One electron on the bare nuclei of carbon tetrachloride

The 5 nuclei of CCl₄ are fixed by this idealized Z-matrix, in bohr and degrees:
Cl1
C2 Cl1 3.35
Cl3 C2 3.35 Cl1 109.5
Cl4 C2 3.35 Cl1 109.5 Cl3 −120
Cl5 C2 3.35 Cl1 109.5 Cl3 120
One nonrelativistic electron in ℝ³ has H = −½Δ − Σ Zᵢ/rᵢ in atomic units. We enclose the deepest levels of this ion, CCl₄⁷³⁺.

Bounds are rounded outwards (lower ones down, upper ones up). Percentages come from the printed numbers.

Near a nucleus Z, the other 4 attract by Φ + U₁ + U₂ + …, where the multipole Uₗ has the angular mean square (Mₗrˡ)²/(2l+1), so M₁ is the field. Its 1s level should be near e = −Z²/2 − Φ. Distances are shown rounded, but all sums use them unrounded.
Cl1: Φ = 6/3.35 + 3×17/5.47 ≈ 11.112, so e ≈ −155.612. The fields, 0.57 from Cl3, 0.57 from Cl4, 0.57 from Cl5 and 0.53 from C2, combine to M₁ = 1.93; M₂ = 0.315 and M₃ = 0.056.
Cl3, Cl4 and Cl5: Φ = 3×17/5.47 + 6/3.35 ≈ 11.114, so e ≈ −155.614. The fields at Cl3, 0.57 from Cl4, 0.57 from Cl5, 0.57 from Cl1 and 0.53 from C2, combine to M₁ = 1.93; M₂ = 0.315 and M₃ = 0.056.

Cutting space into disjoint balls and their exterior, with Neumann conditions, lowers every level. For a nucleus alone in a ball of radius d, the slopes of hydrogen's regular s and p solutions at Zd give floors, in units of Z²: Cl (d = 0.9) has its first two levels above −0.501×289 and −0.126×289; C (d = 0.7) has no level under −0.522×36. In Cl1's ball the others attract by at most Σ Z/(distance − 0.9) ≈ 6/2.45 + 3×17/4.57, which rounds up to 13.7. The exterior's potential is harmonic, so it is lowest on some ball's surface. For each ball, here are that attraction, the floors under its first two levels, and the floor under the potential on its surface.
ball | others | first | second | surface
Cl1, Cl3, Cl4, Cl5 | 13.7 | −158.5 | −50.2 | −32.6
C2 | 25.7 | −44.5 | – | −34.3
So at most 4 levels lie under ρ = −50.2, set by Cl1's second level, and the ground energy is at least −158.5, against −2738 for the united atom. The balls tried give no ρ a full hartree above the 1s levels of C, so those aren't enclosed.

With that count, Temple's lower bound lies about σ²/(−50.2 − e) under the energy of a trial function with variance σ². A plain 1s has σ² ≈ M₁²/Z² + 9M₂²/2Z⁴ + 45M₃²/Z⁶. The factor 1 + Σ Uₗ(1/(lZ²) + r/((l+1)Z)), over l ≤ L, cancels those multipoles and gains about 9M₁²/4Z⁴ + 15M₂²/2Z⁶ + 525M₃²/8Z⁸.
Cl1: σ² ≈ 1.93²/289 + 0.315²/18560 + 0.056²/536390 ≈ 0.013, and with every remainder bounded it is at most 0.013, costing 0.013/105 = 0.00012. Polarizing gains 0.00010 + 3.1×10⁻⁸ + 3.0×10⁻¹¹, and leaves σ² ≤ 6.3×10⁻⁶, 7.9×10⁻⁸, 7.2×10⁻⁸ for L = 1, 2, 3.
Cl3, Cl4 and Cl5: σ² ≈ 1.93²/289 + 0.315²/18560 + 0.056²/536390 ≈ 0.013, and with every remainder bounded it is at most 0.013, costing 0.013/105 = 0.00012. Polarizing gains 0.00010 + 3.1×10⁻⁸ + 3.0×10⁻¹¹, and leaves σ² ≤ 6.3×10⁻⁶, 7.9×10⁻⁸, 7.2×10⁻⁸ for L = 1, 2, 3.

Lehmann's method treats the 4 functions together: if (H−λ)(H−ρ) is negative on the span of m of them, m levels lie between λ and ρ. Terms between sites are bounded by Cauchy–Schwarz. This and Ritz's upper bounds take 0.3 s of interval arithmetic. The table has each level's enclosure without polarization, its widths before rounding as L grows, and the best enclosure.
level | near | L=0 | widths at L=1, 2, 3 | best | width/Φ
1 | Cl3/Cl4/Cl5 | [−155.61441, −155.61428] | 6×10⁻⁸, 7×10⁻¹⁰, 6×10⁻¹⁰ | [−155.614382649, −155.614382648] | 9×10⁻⁹%
2 | Cl3/Cl4/Cl5 | [−155.61441, −155.61428] | 6×10⁻⁸, 7×10⁻¹⁰, 6×10⁻¹⁰ | [−155.614382649, −155.614382648] | 9×10⁻⁹%
3 | Cl3/Cl4/Cl5 | [−155.61441, −155.61428] | 6×10⁻⁸, 7×10⁻¹⁰, 6×10⁻¹⁰ | [−155.614382649, −155.614382648] | 9×10⁻⁹%
4 | Cl1 | [−155.61220, −155.61207] | 6×10⁻⁸, 7×10⁻¹⁰, 6×10⁻¹⁰ | [−155.612174564, −155.612174562] | 2×10⁻⁸%

Cl4 and Cl5, 5.47 apart, have an element of H − e of at most 2×10⁻¹⁶ between their functions. Levels 2 and 3 aren't resolved, and differ by at most 1.0×10⁻⁹. Only the rounding of the Z-matrix makes Φ differ within {Cl1, Cl3, Cl4, Cl5}, which symmetry would make equivalent. To more digits Cl1's e is in [−155.6120747, −155.6120746], so level 4 lies between 9.98×10⁻⁵ and 0.000100 below it. The balls' −158.5 was 1.9% too low.